Handy–Bessis bounds for the well 0.5x⁸ + 2x⁶ − 2x⁴ + x²

A particle on the whole line has H = p² + V, with V = 0.5x⁸ + 2x⁶ − 2x⁴ + x² and ħ = 2m = 1. Bound the lowest level, E₀.

Bounds, including derived ones, are rounded outwards (lower ones down, upper ones up). Widths come from the printed numbers.

The lowest state has no node, so μₜ = ∫xᵗψ dx are the moments of a positive measure. For a test function h, (H − E)h = R with
  R = −h″ + (0.5x⁸ + 2x⁶ − 2x⁴ + x² − E)h.
At E = E₀, ∫Rψ dx = 0. Taking h = xᵗ for even t gives
  0.5μₜ₊₈ + 2μₜ₊₆ − 2μₜ₊₄ + μₜ₊₂ − Eμₜ − t(t − 1)μₜ₋₂ = 0
With μ₀ = 1, in terms of E, μ₂, μ₄ and μ₆,
  μ₈ = 2E − 2μ₂ + 4μ₄ − 4μ₆
  μ₁₀ = 4 − 8E + 8μ₂ + 2Eμ₂ − 18μ₄ + 20μ₆
  μ₁₂ = −16 + 40E − 16μ₂ − 8Eμ₂ + 88μ₄ + 2Eμ₄ − 98μ₆
  μ₁₄ = 80 − 196E + 100μ₂ + 40Eμ₂ − 372μ₄ − 8Eμ₄ + 480μ₆ + 2Eμ₆
  μ₁₆ = −392 + 960E + 4E² − 480μ₂ − 200Eμ₂ + 1876μ₄ + 48Eμ₄ − 2240μ₆ − 16Eμ₆

Their Hankel matrix must be positive. For instance,
  μ₄μ₈ − μ₆² = 2Eμ₄ − 2μ₂μ₄ + 4μ₄² − 4μ₄μ₆ − μ₆² ≥ 0
  μ₆μ₁₀ − μ₈² = −4E² + 8Eμ₂ − 16Eμ₄ + 4μ₆ + 8Eμ₆ − 4μ₂² + 16μ₂μ₄ − 8μ₂μ₆ + 2Eμ₂μ₆ − 16μ₄² + 14μ₄μ₆ + 4μ₆² ≥ 0
Where that fails, some h has R > 0, which the integral above forbids at E₀. At E = 1.1,
  h = x⁴ − 6x² + 9.6
  h″ = 12x² − 12
  R = 0.5x¹² − x¹⁰ − 9.2x⁸ + 32.2x⁶ − 26.3x⁴ + 4.2x² + 1.44
R is positive, with minimum 0.18 at x ≈ ±0.802. As h > 0 too, the local energy E + R/h exceeds E, and E₀ > 1.1 (Barta).
At E = 1.37,
  h = x¹² − 10x¹⁰ + 34.4x⁸ − 46.6x⁶ + 73x⁴ − 307x² + 447.7
  h″ = 132x¹⁰ − 900x⁸ + 1926.4x⁶ − 1398x⁴ + 876x² − 614
  R = 0.5x²⁰ − 3x¹⁸ − 4.8x¹⁶ + 66.5x¹⁴ − 136.87x¹² + 1.8x¹⁰ + 270.122x⁸ − 280.158x⁶ + 95.59x⁴ − 7.71x² + 0.651
R is positive, with minimum 0.14 at x ≈ ±0.845. Also h > 0, so E₀ > 1.37.
At E = 1.7,
  h = x⁶ − 14x⁴ + 65x² − 80
  h″ = 30x⁴ − 168x² + 130
  R = 0.5x¹⁴ − 5x¹² + 2.5x¹⁰ + 119x⁸ − 305.7x⁶ + 218.8x⁴ − 22.5x² + 6
R is positive, with minimum 2.5 at x ≈ ±1.17. Here h changes sign at x ≈ ±1.38. Kept only where h < 0, so that hR < 0, the test function is a trial state of energy below E, so E₀ < 1.7.
At E = 1.46,
  h = x¹⁰ − 4x⁸ − 40x⁴ + 290x² − 422
  h″ = 90x⁸ − 224x⁶ − 480x² + 580
  R = 0.5x¹⁸ − 10x¹⁴ − 11x¹² + 59.54x¹⁰ + 364.84x⁸ − 1240x⁶ + 1192.4x⁴ − 365.4x² + 36.12
R is positive, with minimum 1.1 at x ≈ ±0.474. Here h changes sign at x ≈ ±1.64, so E₀ < 1.46.
The table has the best bounds found as more moments are used, each with an exactly checked h. Diagonalization guides the search for E. The interval's width is relative to the first excitation energy, E₁ − E₀ ≈ 3.73.

moments up to | largest parity block | E₀ | width | seconds
x⁸ | 3 | ≥ −0.1 | — | 0.03
x¹⁰ | 3 | ≥ −0.1 | — | 0.03
x¹² | 4 | ≥ 1.17 | — | 0.04
x¹⁴ | 4 | [1.26, 1.59] | 0.088 | 0.03
x¹⁶ | 5 | [1.26, 1.49] | 0.062 | 0.03
x²⁰ | 6 | [1.372, 1.44] | 0.018 | 0.04
x²⁴ | 7 | [1.373, 1.3813] | 0.0022 | 0.04
x²⁸ | 8 | [1.37913, 1.3806] | 3.9×10⁻⁴ | 0.06
x³² | 9 | [1.37952, 1.37968] | 4.3×10⁻⁵ | 0.09
x⁴⁰ | 11 | [1.3796021, 1.3796065] | 1.2×10⁻⁶ | 0.1

Any positive factor may multiply both the measure and the test function, which changes the recursion. With moments up to x¹⁴, and factors scaled to the diagonalized state's size:

factor | E₀ | width
exp(−0.4x²) | [1.22, 1.69] | 0.13
exp(−x²) | [1.05, 1.52] | 0.13
exp(−2x²) | [1.24, 1.66] | 0.11
exp(−0.3x⁴) | [0.99, 1.56] | 0.15
exp(−0.7x⁴) | ≤ 1.66 | —
exp(−2x⁴) | ≤ 2.3 | —

None of these factors narrows the interval.

E₀ is concave in the coefficient of x⁸ in V, with slope ⟨x⁸⟩. The same method gives E₀ ≥ 1.3575779 at 0.4 and E₀ ≥ 1.400075 at 0.6. The chords to E₀ ≤ 1.3796065 at 0.5 put ⟨x⁸⟩ in [0.204, 0.221], and diagonalization gives 0.212.

Perturbation theory about the oscillator 4x², whose lowest state is exp(−x²), multiplies that state by 1 + h₁ + h₂ + …, with
  h₁ = (693x² − 306x⁴ − 368x⁶ − 48x⁸)/3072
  h₂ = (79992360x² + 54448821x⁴ + 25860996x⁶ + 10596348x⁸ + 5239584x¹⁰ + 1787968x¹² + 284160x¹⁴ + 16128x¹⁶)/132120576
Its partial sums, of the terms as rounded, compare with the best bounds on E₀ as follows.

order | energy term | sum | (sum − nearer bound)/(E₁ − E₀)
0 and 1 | 793/512 ≈ 1.549 | 1.549 | 0.045
2 | ≈ −1.211 | 0.338 | −0.28
3 | ≈ 22.035 | 22.373 | 5.6
4 | ≈ −912.972 | −890.599 | −240

Let E* be the lowest level for odd states. With test functions x h,
  R = −h″ − 2x⁻¹h′ + (0.5x⁸ + 2x⁶ − 2x⁴ + x² − E)h
  0.5μₜ₊₈ + 2μₜ₊₆ − 2μₜ₊₄ + μₜ₊₂ − Eμₜ − t(t + 1)μₜ₋₂ = 0
  μ₈ = 2E − 2μ₂ + 4μ₄ − 4μ₆
  μ₁₀ = 12 − 8E + 8μ₂ + 2Eμ₂ − 18μ₄ + 20μ₆
  μ₁₂ = −48 + 40E − 8Eμ₂ + 88μ₄ + 2Eμ₄ − 98μ₆
At E = 4.8,
  h = x¹⁰ − 10x⁸ + 400x⁴ − 1670x² + 2055
  h′ = 10x⁹ − 80x⁷ + 1600x³ − 3340x
  h″ = 90x⁸ − 560x⁶ + 4800x² − 3340
  R = 0.5x¹⁸ − 3x¹⁶ − 22x¹⁴ + 221x¹² − 49.8x¹⁰ − 3174.5x⁸ + 8570x⁶ − 7700x⁴ + 2071x² + 156
R is positive, with minimum 8.9 at x ≈ ±0.896. Also h > 0, so E* > 4.8.
At E = 5.3,
  h = x⁸ − 50x⁴ + 202.4x² − 235.7
  h′ = 8x⁷ − 200x³ + 404.8x
  h″ = 56x⁶ − 600x² + 404.8
  R = 0.5x¹⁶ + 2x¹⁴ − 27x¹² + 2.2x¹⁰ + 381.65x⁸ − 998.2x⁶ + 938.8x⁴ − 308.42x² + 34.81
R is positive, with minimum 2.3 at x ≈ ±0.504. Here h changes sign at x ≈ ±1.66, so E* < 5.3.
Moments up to x⁴⁰ put E* in [5.1056661, 5.105680], and E* − E₀ in [3.7260596, 3.7260779].